The hyperfine ground state of an organic radical with 5 nuclei

A spin 1/2, S₁, has H = Σ A S₁·I (model values, MHz) with 2 × ¹⁹F (I = 1/2, A = 6), 2 × ¹⁹F (I = 1/2, A = 2) and 1 × ¹⁴N (I = 1, A = −20). Bound the lowest energy E₀.

Bounds are rounded outwards (lower ones down, upper ones up), term by term in the sums for δ. Errors come from the printed bounds.

E₀ is at least the sum of the minima of H's parts, and for spins a ≤ b a dot product lies between −a(b+1) and ab. Nucleus by nucleus, E₀ ≥ −2×6×(1/2)×(1/2 + 1) − 2×2×(1/2)×(1/2 + 1) − 20×(1/2)×1 = −22.

Call the groups' total spins S₂ to S₄. A star of bonds has no sign problem, so by Perron–Frobenius the ground state has each at its largest size, K = 2×1/2 = 1 for S₂, 2×1/2 = 1 for S₃ and 1 for S₄. Lieb–Mattis gives its total spin, S = |1 + 1 − 1 − 1/2| = 1/2. The collinear state gives E₀ ≤ −(1/2)×(6×1 + 2×1 + 20×1) = −14, and group by group E₀ ≥ −6×(1/2)×(1 + 1) − 2×(1/2)×(1 + 1) − 20×(1/2)×1 = −18.

Slice the couplings into nested layers, each with one coupling to a sum of spins S(…):
  4 S₁·S₂ ≥ −4×(1/2)×(1 + 1) = −4
  2 S₁·S(2,3) ≥ −2×(1/2)×(2 + 1) = −3
  −20 S₁·S₄ ≥ −20×(1/2)×1 = −10
So E₀ ≥ −17.

The negative couplings give at least −10, and the positive ones can be treated better. For spin 1/2 and A > 0 the ground state has every group up and the central spin down, mixed with single flip-flops. Its energy is −ΣAK/2 − δ, where the secular equation reads δ = Σ A²K/(2ΣAK + 2δ − A). Here 2ΣAK = 16 and A²K = 6²×1 = 36, 2²×1 = 4. The right side falls with δ, so upper and lower bounds alternate, starting from half the largest A:
  δ ≤ 3 gives δ ≥ 36/16 + 4/20 ≥ 2.25 + 0.2 = 2.45
  δ ≥ 2.45 gives δ ≤ 36/14.9 + 4/18.9 ≤ 2.417 + 0.212 = 2.629
  δ ≤ 2.629 gives δ ≥ 36/15.258 + 4/19.258 ≥ 2.3594 + 0.2077 = 2.5671
  δ ≥ 2.5671 gives δ ≤ 36/15.1342 + 4/19.1342 ≤ 2.3788 + 0.2091 = 2.5879
So E₀ ≥ −10 − (16/4 + 2.5879) = −16.5879.

From above, couple spins of sizes a and b to c (a ⊗ b → c), step by step. In a coupled state Sᵢ acts as gᵢS(X) (projection theorem), with g = 1 at first. Joining X to Y adds the energy G times the product S(X)·S(Y), where G = Σ A gᵢgⱼ over the bonds between them:
  Align S(1,4) to 3/2: g = 1/3 for spin 1/2 and 2/3 for spin 1, inner bonds −20×0.5 = −10.
  S(1,4) with S₂, 3/2 ⊗ 1 → 1/2: product (0.75 − 3.75 − 2)/2 = −2.5, G = 6×(1/3) = 2, energy −5; g scales by (3.75 − 2.5)/0.75 = 5/3 and −2/3.
  S(1,2,4) with S₃, 1/2 ⊗ 1 → 1/2: product (0.75 − 0.75 − 2)/2 = −1, G = 2×(5/9) = 10/9, energy −10/9.
So E₀ ≤ −10 − 5 − 10/9 = −145/9, with S = 1/2.

Diagonalizing 13 states certifies −16.272 ≤ E₀ ≤ −16.271 MHz. Measured from the upper end, and relative to the 2.271 that it gains below the collinear state, the errors are 252% for nuclei, 76% for groups, 32% for layers, 14% for δ and 7.0% for the coupled state. At total Sᶻ = 1/2, ⟨Sᶻ⟩ ≈ −0.136 for S₁, 0.293 for S₂, 0.633 for S₃ and −0.290 for S₄.